Intermediate Hamiltonians for the field of a Gaussian charge

In the continuum in three dimensions, H = −½∇² + V(r) in atomic units, with V(r) = −erf(3r)/r. Bound the lowest level E with ℓ = 0 and with ℓ = 1, by splitting off a solvable Coulomb Hamiltonian H₀ and projecting the rest on N functions. Errors, in brackets, are relative to the binding energy.

Bounds are rounded outwards (lower ones down, upper ones up), and the Sturmians' κ and Z in the safe direction. Errors come from the printed numbers.

Write H = H₀ + W with W > 0. By Cauchy–Schwarz, W ≥ Σ|i⟩(B⁻¹)ᵢⱼ⟨j| for any N functions, where Bᵢⱼ = ⟨i|1/W|j⟩. Bazley takes H₀'s lowest eigenstates, so the levels are bounded below by those of an N×N matrix, but capped at the first level of H₀ that is left out. Ritz's upper bound uses ⟨i|W|j⟩ in place of B⁻¹. Integrals and eigenvalues are enclosed in interval arithmetic, and errors are measured from the middle of a validated node count's interval. The tables give that matrix's lowest eigenvalue, the cap, and the resulting bounds.

For ℓ = 0, −0.4471899 < E < −0.4471898, and the next level is between −0.11819 and −0.11818. The base potential −1.05/r leaves W = 1.05/r − erf(3r)/r. H₀'s levels begin −0.55125, −441/3200 and −49/800, and its first two reduced radial functions are r e^(−21r/20) and (1 − 21r/40)r e^(−21r/40). In the first, ⟨1/W⟩ ≈ 27.9284, whose inverse 0.0358058 replaces ⟨W⟩ ≈ 0.131709. For N = 2, with normalized functions, B ≈ [[27.92845, −10.86064], [−10.86064, 114.2113]] and B⁻¹ ≈ [[0.0371807, 0.00353561], [0.00353561, 0.00909191]].
N | matrix's lowest | cap | lower | Ritz | lower, next level
1 | −0.5154 | −441/3200 | −0.516 (15%) | −0.419 (6.3%) | −0.138 (17%)
2 | −0.5141 | −49/800 | −0.515 (15%) | −0.424 (5.2%) | −0.129 (9.2%)
3 | −0.5137 | −441/12800 | −0.514 (15%) | −0.425 (5.0%) | −0.129 (9.2%)
4 | −0.5136 | −0.02205 | −0.514 (15%) | −0.425 (5.0%) | −0.1281 (8.4%)
6 | −0.5135 | −9/800 | −0.514 (15%) | −0.426 (4.7%) | −0.1280 (8.3%)

The deeper base −6.8/r, tuned for N = 6, has the levels −23.12, −5.78 and −578/225. In its lowest state, ⟨1/W⟩ ≈ 0.0362904, whose inverse 27.5555 replaces ⟨W⟩ ≈ 43.3310. For N = 2, with normalized functions, B ≈ [[0.03629037, −0.01442905], [−0.01442905, 0.1519476]] and B⁻¹ ≈ [[28.6367, 2.71936], [2.71936, 6.83945]].
N | matrix's lowest | cap | lower | Ritz | lower, next level
1 | 4.436 | −5.78 | −5.78 (1190%) | 20.3 (4640%) | −5.78 (4790%)
2 | −0.2278 | −578/225 | −2.57 (475%) | 0.061 (114%) | −2.57 (2070%)
3 | −0.4675 | −1.445 | −1.445 (223%) | −0.409 (8.5%) | −1.45 (1130%)
4 | −0.4750 | −0.9248 | −0.925 (107%) | −0.431 (3.6%) | −0.925 (683%)
6 | −0.4751 | −578/1225 | −0.476 (6.4%) | −0.431 (3.6%) | −0.472 (299%)
The cap sets the lower bound on E at N = 1, 2, 3 and 4.

Bound Coulomb states are not complete, but the Sturmians Sₙ, which are r e^(−κr) times Laguerre polynomials orthonormal in the weight 1/r, are. With a base −Z/r, they make H₀ + ½κ² diagonal, with entries κ(n + 1) − Z for n = 0, 1, …. Projecting W on Sₙ/r then proves E ≥ −½κ² if that diagonal plus B⁻¹ is positive, and no omitted entry is negative. Any Z ≥ 1 keeps W positive, and Z is taken about as large as the omitted entries allow. The Ritz column uses its own κ, at which −½κ² is its result. For N = 1, κ = 0.9521 and Z = 1.9 give the entries −0.9479 and 0.0042, and B⁻¹ ≈ 0.948003 lifts the first to 0.00010. For N = 2, κ = 0.9478 and Z = 2.8 give the entries −1.8522, −0.9044 and 0.0434. Then B ≈ [[0.53930949, −0.017974053], [−0.017974053, 0.53516471]], and the sum [[0.00410074, 0.0623458], [0.0623458, 0.966278]] has determinant 0.000075.
N | κ | Z | lower | Sturmian Ritz | time
1 | 0.9521 | 1.9 | −0.4533 (1.4%) | −0.4388 (1.9%) | 0.1 s
2 | 0.9478 | 2.8 | −0.4492 (0.45%) | −0.4433 (0.87%) | 0.4 s
3 | 0.9465 | 3.7 | −0.44794 (0.17%) | −0.4451 (0.47%) | 0.6 s
4 | 0.94601 | 4.7 | −0.44747 (0.063%) | −0.4461 (0.24%) | 0.9 s
6 | 0.945767 | 6.6 | −0.447238 (0.011%) | −0.44690 (0.065%) | 1.6 s
From below, one Sturmian beats the best result with six bound states.

For ℓ = 1, −0.12493685 < E < −0.12493684, and the next level is between −0.055534 and −0.055533. With the base −1.05/r, H₀'s levels begin −441/3200, −49/800 and −441/12800, and its first two reduced radial functions are r²e^(−21r/40) and (1 − 7r/40)r²e^(−7r/20). In the first, ⟨1/W⟩ ≈ 95.2351, whose inverse 0.0105003 replaces ⟨W⟩ ≈ 0.0132068. For N = 2, with normalized functions, B ≈ [[95.2351, −33.7060], [−33.7060, 238.094]] and B⁻¹ ≈ [[0.0110542, 0.00156490], [0.00156490, 0.00442156]].
N | matrix's lowest | cap | lower | Ritz | lower, next level
1 | −0.12731 | −49/800 | −0.1274 (2.0%) | −0.12460 (0.27%) | −0.0613 (10%)
2 | −0.12679 | −441/12800 | −0.1268 (1.5%) | −0.12476 (0.14%) | −0.0568 (2.3%)
3 | −0.12663 | −0.02205 | −0.1267 (1.4%) | −0.12479 (0.12%) | −0.05654 (1.8%)
4 | −0.12656 | −49/3200 | −0.1266 (1.3%) | −0.12480 (0.11%) | −0.05645 (1.7%)
6 | −0.12650 | −441/51200 | −0.1265 (1.3%) | −0.12481 (0.10%) | −0.05638 (1.5%)

The deeper base −4/r, tuned for N = 6, has the levels −2, −8/9 and −0.5. In its lowest state, ⟨1/W⟩ ≈ 0.416366, whose inverse 2.40173 replaces ⟨W⟩ ≈ 3.02365. For N = 2, with normalized functions, B ≈ [[0.4163661, −0.1476239], [−0.1476239, 1.041573]] and B⁻¹ ≈ [[2.52881, 0.358412], [0.358412, 1.01088]].
N | matrix's lowest | cap | lower | Ritz | lower, next level
1 | 0.4017 | −8/9 | −0.889 (612%) | 1.03 (924%) | −0.889 (1500%)
2 | −0.0867 | −0.5 | −0.500 (300%) | −0.065 (48%) | −0.500 (800%)
3 | −0.12362 | −0.32 | −0.320 (156%) | −0.1217 (2.6%) | −0.320 (476%)
4 | −0.125164 | −2/9 | −0.223 (78%) | −0.12466 (0.22%) | −0.223 (302%)
6 | −0.125172 | −1/8 | −0.12518 (0.19%) | −0.12467 (0.21%) | −0.1250 (125%)
The cap sets the lower bound on E at N = 1, 2, 3 and 4.

With Sturmians, the entries are κ(n + 2) − Z. For N = 1, κ = 0.499899 and Z = 1.49 give the entries −0.490202 and 0.009697, and B⁻¹ ≈ 0.4902032 lifts the first to 1.2×10⁻⁶. For N = 2, κ = 0.499887 and Z = 1.99 give the entries −0.990226, −0.490339 and 0.009548. Then B ≈ [[1.009870145, −0.0004161570781], [−0.0004161570781, 1.009349573]], and the sum [[4.91×10⁻⁷, 0.000408], [0.000408, 0.500]] has determinant 7.9×10⁻⁸.
N | κ | Z | lower | Sturmian Ritz | time
1 | 0.499899 | 1.49 | −0.124950 (0.011%) | −0.1249346 (0.0018%) | 0.1 s
2 | 0.499887 | 1.99 | −0.1249436 (0.0054%) | −0.1249348 (0.0016%) | 0.4 s
3 | 0.4998828 | 2.4 | −0.1249415 (0.0037%) | −0.1249349 (0.0016%) | 0.7 s
4 | 0.4998799 | 2.9 | −0.1249400 (0.0025%) | −0.1249350 (0.0015%) | 0.9 s
6 | 0.499877 | 3.9 | −0.1249386 (0.0014%) | −0.1249353 (0.0012%) | 1.5 s
From below, one Sturmian beats the best result with six bound states.